Second-order perturbation theory made rigorous: a lower bound on the ¹P° energy of Ti²⁰⁺

In Ti²⁰⁺, N = 2 electrons move around a fixed nucleus of charge Z = 22. In atomic units their nonrelativistic Hamiltonian is H = h₁ + h₂ + 1/r₁₂, with h = −½∇² − Z/r. We bound E, the lowest energy with total spin S = 0, orbital angular momentum L = 1 and odd parity, in the continuum and not just in a basis set. H conserves those and the z components of S and L, so we fix them all. States and levels of H always mean those of this sector. Working is shown rounded, but the final bounds have been verified in interval arithmetic from the exact integrals. Bounds on E are rounded outwards, and the windows between them come from the printed numbers. Some other working uses unrounded values, so its last digits may not match, and a number printed as zero may only be small.

Shells and pairs
The levels of h are −Z²/2n², which is −242 for the K shell (1s) and −60.5 for the L shell (2s and 2p). Call everything orthogonal to them external, or X. There h ≥ −Z²/18 = −26.89. Two K electrons can only make ¹S. The lowest occupation of the shells is KL, with a one-electron energy of −(5/8)Z² = −302.5. Its only ¹P° term comes from the configuration 1s 2p. Call it Φ. Here are the hydrogenic pair states ψ, with the mean number of pairs that Φ has in each. The last column is the squared norm of the part of ψ/r₁₂ in which both electrons are external.
pair | number | ⟨r₁₂⟩ | ⟨1/r₁₂⟩ | both external
1s2p ¹P° | 1 | 0.2322 | 5.717 | 9.14

The upper bound
Summed over the pairs, the repulsion is 5.72, so the hydrogenic state has the energy −296.78. With Z − q in place of Z in its orbitals, it has −(5/8)(Z² − q²) + 0.2599(Z − q). That is least at q = 0.208, and gives E ≤ −296.80. Hydrogenic orbitals with the separate charges 22 for 1s and 20.9 for 2p give E ≤ −296.92.

Floors under the other states
Bazley's inequality says that 1/r₁₂ ≥ Π(Π r₁₂ Π)⁻¹Π for any projector Π on pair states. Take Π to project on the KL pair states. The resulting Hamiltonian conserves the occupation of the shells. A pair within Π keeps a repulsion of 1/⟨r₁₂⟩. All other pairs keep nothing.

Each other occupation that occurs in the sector has a floor under its energy.
occupation | floor
KX | −268.89
L² | −121.00
LX | −87.39
X² | −53.78
Φ itself keeps a repulsion of 4.31, for an energy of −298.19. So far, then, E ≥ −298.20.

Treating Φ exactly
We needn't give up any repulsion in Φ. Let μ = ⟨Φ|H|Φ⟩ = −296.78, and let R = (H − μ)Φ be the residual. Divide the states orthogonal to Φ into parts, such that H is at least the operator that equals μ + g_c on part c, and let w_c be the squared norm of R in that part. For a state aΦ + Σ χ_c, completing the square in each χ_c gives
⟨H − μ + x⟩ ≥ x|a|² + Σ [2 Re(a⟨χ_c|R⟩) + (x + g_c)|χ_c|²] ≥ [x − Σ w_c/(x + g_c)]|a|².
So E ≥ μ − x whenever every x + g_c is positive and x ≥ Σ w_c/(x + g_c). This is the Feshbach–Schur, or Löwdin, bound. Each gap g_c is a floor less μ.

Since Φ is an eigenstate of Σ h_i, R is just the part of (Σ 1/r_ij)Φ that is orthogonal to Φ. Its weight in KX can be estimated from the spherical mean Y(r) of the potential that an outer electron feels from the other. The external part of Y times its orbital has a squared norm of ⟨Y²⟩ less the part within K and L, which is 35.22 − 28.53 = 6.69 for 2p. That adds up to 6.69 over the outer electrons, and with exchange and the other moves it is 10.9. Its whole squared norm is the variance σ² = 21.4, and the lowest gap is g = 27.89. Temple's inequality would give x = σ²/g = 0.767. Our inequality with a single part needs x(x + 27.89) = 21.4, or x = 0.747. But not all of R lies at the lowest floor. With one part for each occupation, x = 0.43:
part | weight w | gap g | w/(x + g)
KX | 10.9 | 27.89 | 0.39
L² | 0.00891 | 175.8 | 0.00
LX | 1.33 | 209.4 | 0.01
X² | 9.14 | 243.0 | 0.04

Step 1
We can divide a part further by the hydrogenic shell n of its external electrons, counting the continuum as n = ∞. Beyond shell n, each has h ≥ −Z²/2(n + 1)². At each step we try separating the next shell wherever we can, as far as n = 4 for one external electron and n = 3 for two.

The Hamiltonian H′ behind the floors discards D = H − H′ ≥ 0, whose mean in Φ is Δ = 5.72 − 4.31 = 1.41. With P = |Φ⟩⟨Φ|, our bound amounts to dropping (1 − P)D(1 − P). If we drop (1 − τP)D(1 − τP) instead, R is multiplied by τ, and Φ loses (1 − τ)²Δ. Writing s = Σ w_c/(x + g_c), the condition becomes x ≥ (1 − τ)²Δ + τ²s, which at the best τ is x ≥ sΔ/(s + Δ).

try | x falls by
separate n = 3 in KX | 0.09
separate n = 3 in LX | 0.00
separate n = 3 in X² | 0.00
use the discarded repulsion | 0.10
So we use the discarded repulsion. Then x = 0.33, with s = 0.43.

Step 2
try | x falls by
separate n = 3 in KX | 0.06
separate n = 3 in LX | 0.00
separate n = 3 in X² | 0.00
So we separate n = 3 in KX. Then x = 0.27, with:
part | weight w | gap g | w/(x + g)
KX with n = 3 for X | 2.12 | 27.89 | 0.08
KX with n ≥ 4 for X | 8.80 | 39.66 | 0.22

Step 3
The floors don't need any repulsion in Φ. So where Π would put a pair's electron back in the L shell to make KL, we can instead project on pairs with that electron in shell n = 3. The largest eigenvalue of r₁₂ is under 13.62/Z with a K partner, so that shell's floor in KX rises by 22(1/13.62) = 1.62. But Φ then keeps no repulsion, so Δ grows to 5.72.

try | x falls by
separate n = 4 in KX | 0.02
separate n = 3 in LX | 0.00
separate n = 3 in X² | 0.00
let the n = 3 electron of KX feel the repulsion | −0.04
We keep a try only if it lowers x by at least 0.02, before rounding. Here none does, so we stop.

The proof
Take x = 0.28. The lowest gap of any state is 27.89, so every x + g_c is positive, and Σ w_c/(x + g_c) = 2.1174/28.174 + 8.7955/39.938 + 0.0089110/176.06 + 1.3350/209.67 + 9.1400/243.29 = 0.339. With Δ = 1.410, that makes sΔ/(s + Δ) = 0.274 ≤ x. So E ≥ μ − 0.28, with μ ≥ −296.79.

Result
−297.07 ≤ E ≤ −296.92. The window of 0.15 is 2.6% of the hydrogenic state's repulsion, where Bazley's inequality alone left 1.28. For comparison, we try the hydrogenic states of two other terms, each at its best q. Both come out below our window, and the higher is 1s 2p ³P°. It has a repulsion of 0.2257Z, so with q = 0.181 its energy is at most −297.55. That proves that the lowest ¹P° state lies at least 0.48 above the lowest ³P° state.